Forces and potentials from energy bounds for ¹A₁, ³A₁ and ³B₂ in BH₃⁶⁺ (triangle with a long tail, R = 1.25 bohr)

Two electrons move in the continuum around fixed nuclei: H(1), H(2) and B form an equilateral triangle of side R, and H(3) is a distance 2R beyond B, on the line from the triangle's centre, where R = 1.25. In atomic units Ĥ = h₁ + h₂ + 1/r₁₂, with h = −∇²/2 − 1/r_H(1) − 1/r_H(2) − 5/r_B − 1/r_H(3). Energies omit the nuclear repulsion, 1/1.25 + 2·5/1.25 + 5/2.5 + 2·1/3.637 ≈ 11.350. The point group is C2v, with H(1) at (0, 0.63, −1.12), H(2) at (0, −0.63, −1.12), B at (0, 0, −0.04) and H(3) at (0, 0, 2.46). In each of the sectors ¹A₁ (totally symmetric), ³A₁ and ³B₂ (transforming like y), the levels are E₀ ≤ E₁ ≤ …, with each multiplet counted once. What does an enclosure of E₀ prove about the exact state?

Bounds are rounded outwards (lower ones and ρ down, upper ones up), and the factor 2λ + 2c − s is rounded up. Relative widths come from the printed numbers.

Certified lower bounds on the levels of h include −14.508 (1a₁), −5.759 (2a₁), −5.112 (1b₂), −4.718 (3a₁), −3.315 (2b₂), −3.256 (4a₁) and −2.655 (3b₂). Their sums bound the levels of Ĥ, as the repulsion is positive. Bazley's projection, 1/r₁₂ ≥ (Q r₁₂ Q)⁻¹ with Q spanned by the pairs of 45 orbitals, restores part of it:

sector | some low configurations without repulsion | Bazley's E₀ ≥ | Bazley's E₁ ≥
¹A₁ | (1a₁)² −29.016, 1a₁ 2a₁ −20.267, 1a₁ 3a₁ −19.226 | −26.251 | −19.143
³A₁ | 1a₁ 2a₁ −20.267, 1a₁ 3a₁ −19.226, 1a₁ 4a₁ −17.764 | −19.262 | −18.242
³B₂ | 1a₁ 1b₂ −19.620, 1a₁ 2b₂ −17.823, 1a₁ 3b₂ −17.163 | −18.545 | −17.087

A normalized ψ of K correlated Gaussians has λ = ⟨Ĥ⟩ and r = (Ĥ − λ)ψ. Even with half its kinetic energy, h is certified to stay above −30. So with T the electrons' kinetic energy and any s > 0, Ĥ + c ≥ (T + s)/2 for c = 60 + s/2. Given ρ ≤ E₁ and μ ≥ ⟨r|(Ĥ + c)⁻¹|r⟩, the weighted Temple inequality bounds λ − E₀ by ε = μ(ρ + c)/(ρ − λ). Where Bazley's bound on E₀ is closer, ε is the distance to that. The part χ of ψ orthogonal to the exact state lies above ρ and has ⟨χ|Ĥ − E₀|χ⟩ ≤ ε, so ‖χ‖² ≤ b = ε/(ρ − λ) and ⟨χ|T|χ⟩ ≤ τ = 2ε + (2λ + 2c − s)b. By hydrogen's inequality ⟨χ|1/r|χ⟩ ≤ ‖χ‖‖∇χ‖, its 1/r₁₂ is at most √(bτ), and its Σ1/r over both electrons twice that. For an operator A ≥ 0, √⟨A⟩ obeys the triangle inequality, so the exact mean lies between the two values (√⟨ψ|A|ψ⟩ ± √⟨χ|A|χ⟩)², once the larger is divided by 1 − b. Each step is rounded outwards, with μ covering the rounding of λ, and each ± has one more unit in its last digit for the rounding of the root before it.

¹A₁ has ρ = −19.143, s = 20 and c = 70. Some smaller bases give:

K | λ | μ | ε | b | τ | √(T in ψ) ± √τ | exact T
16 | −26.0395 | 0.00339 | 0.0250 | 0.00363 | 0.297 | 4.691 ± 0.546 | [17, 28]
32 | −26.04090 | 0.000306 | 0.00226 | 0.000328 | 0.0268 | 4.690 ± 0.165 | [20.4, 23.6]
64 | −26.041020 | 1.76×10⁻⁵ | 0.000130 | 1.89×10⁻⁵ | 0.00155 | 4.6905 ± 0.0395 | [21.63, 22.38]

At K = 128 (13 s), λ = −26.0410264 and μ = 2.03×10⁻⁶. Rounding up, ε = 0.0000150, b = 0.0000150/6.8980264 = 2.18×10⁻⁶, τ = 2·0.0000150 + 67.92·2.18×10⁻⁶ = 0.000179 and √(bτ) = 1.98×10⁻⁵.

A | mean in ψ | its root ± √(bound in χ) | exact mean | relative width
T | 22.00037 | 4.6905 ± 0.0135 | [21.87, 22.13] | 1.2%
1/r₁₂ | 2.811135 | 1.67664 ± 0.00446 | [2.796, 2.827] | 1.1%
Σ1/r_H(1) | 1.611993 | 1.26964 ± 0.00631 | [1.596, 1.629] | 2.0%
Σ1/r_B | 9.366297 | 3.06044 ± 0.00631 | [9.327, 9.405] | 0.83%
Σ1/r_H(3) | 0.797064 | 0.89278 ± 0.00631 | [0.785, 0.809] | 3.0%

³A₁ has ρ = −18.242, s = 20 and c = 70. Some smaller bases give:

K | λ | μ | ε | b | τ | √(T in ψ) ± √τ | exact T
32 | −19.247 | 0.00261 | 0.015 | 0.0150 | 1.26 | 3.90 ± 1.14 | [7, 26]
64 | −19.2489 | 0.000216 | 0.0112 | 0.0112 | 0.936 | 3.897 ± 0.969 | [8, 24]
128 | −19.24901 | 2.65×10⁻⁵ | 0.00137 | 0.00137 | 0.115 | 3.897 ± 0.341 | [12.6, 18.0]

At K = 256 (54 s), λ = −19.249022 and μ = 4.58×10⁻⁶. Rounding up, ε = 0.000236, b = 0.000236/1.007022 = 0.000235, τ = 2·0.000236 + 81.51·0.000235 = 0.0197 and √(bτ) = 0.00216.

A | mean in ψ | its root ± √(bound in χ) | exact mean | relative width
T | 15.1889 | 3.897 ± 0.142 | [14.1, 16.4] | 15%
1/r₁₂ | 0.96519 | 0.9824 ± 0.0466 | [0.87, 1.06] | 20%
Σ1/r_H(1) | 2.08277 | 1.4432 ± 0.0659 | [1.89, 2.28] | 19%
Σ1/r_B | 6.10751 | 2.4713 ± 0.0659 | [5.78, 6.44] | 11%
Σ1/r_H(3) | 0.70003 | 0.8367 ± 0.0659 | [0.59, 0.82] | 33%

³B₂ has ρ = −17.087, s = 20 and c = 70. Some smaller bases give:

K | λ | μ | ε | b | τ | √(T in ψ) ± √τ | exact T
32 | −18.5295 | 0.00179 | 0.0155 | 0.0108 | 0.927 | 3.874 ± 0.964 | [8, 24]
64 | −18.53036 | 0.000200 | 0.00734 | 0.00509 | 0.437 | 3.874 ± 0.663 | [10, 21]
128 | −18.53043 | 3.08×10⁻⁵ | 0.00113 | 0.000783 | 0.0673 | 3.874 ± 0.261 | [13.0, 17.2]

At K = 256 (50 s), λ = −18.530448 and μ = 7.11×10⁻⁶. Rounding up, ε = 0.000261, b = 0.000261/1.443448 = 0.000181, τ = 2·0.000261 + 82.94·0.000181 = 0.0156 and √(bτ) = 0.00169.

A | mean in ψ | its root ± √(bound in χ) | exact mean | relative width
T | 15.0057 | 3.874 ± 0.126 | [14.0, 16.1] | 14%
1/r₁₂ | 1.02103 | 1.0105 ± 0.0413 | [0.93, 1.11] | 18%
Σ1/r_H(1) | 1.71646 | 1.3101 ± 0.0583 | [1.56, 1.88] | 19%
Σ1/r_B | 6.07502 | 2.4648 ± 0.0583 | [5.79, 6.37] | 9.5%
Σ1/r_H(3) | 0.74915 | 0.8655 ± 0.0583 | [0.65, 0.86] | 28%

The total energy E is E₀ ∈ [λ − ε, λ] plus the centres' own [11.3499, 11.3500]. The virial theorem gives the force on a uniform stretch, −R dE/dR = E + ⟨T⟩:

state | E | E + ⟨T⟩ | dE/dR | the frame tends to
¹A₁ | [−14.6912, −14.6910] | [7.1788, 7.4390] | [−5.96, −5.74] | expand
³A₁ | [−7.8994, −7.8990] | [6.2006, 8.5010] | [−6.9, −4.9] | expand
³B₂ | [−7.1809, −7.1804] | [6.8191, 8.9196] | [−7.2, −5.4] | expand

The exact means are ordered (with overlapping ones in braces) as follows.
T: {³B₂, ³A₁} < ¹A₁
1/r₁₂: {³A₁, ³B₂} < ¹A₁
Σ1/r_H(1): {³B₂, ¹A₁} < ³A₁
Σ1/r_B: {³A₁, ³B₂} < ¹A₁
Σ1/r_H(3): {³A₁, ³B₂, ¹A₁}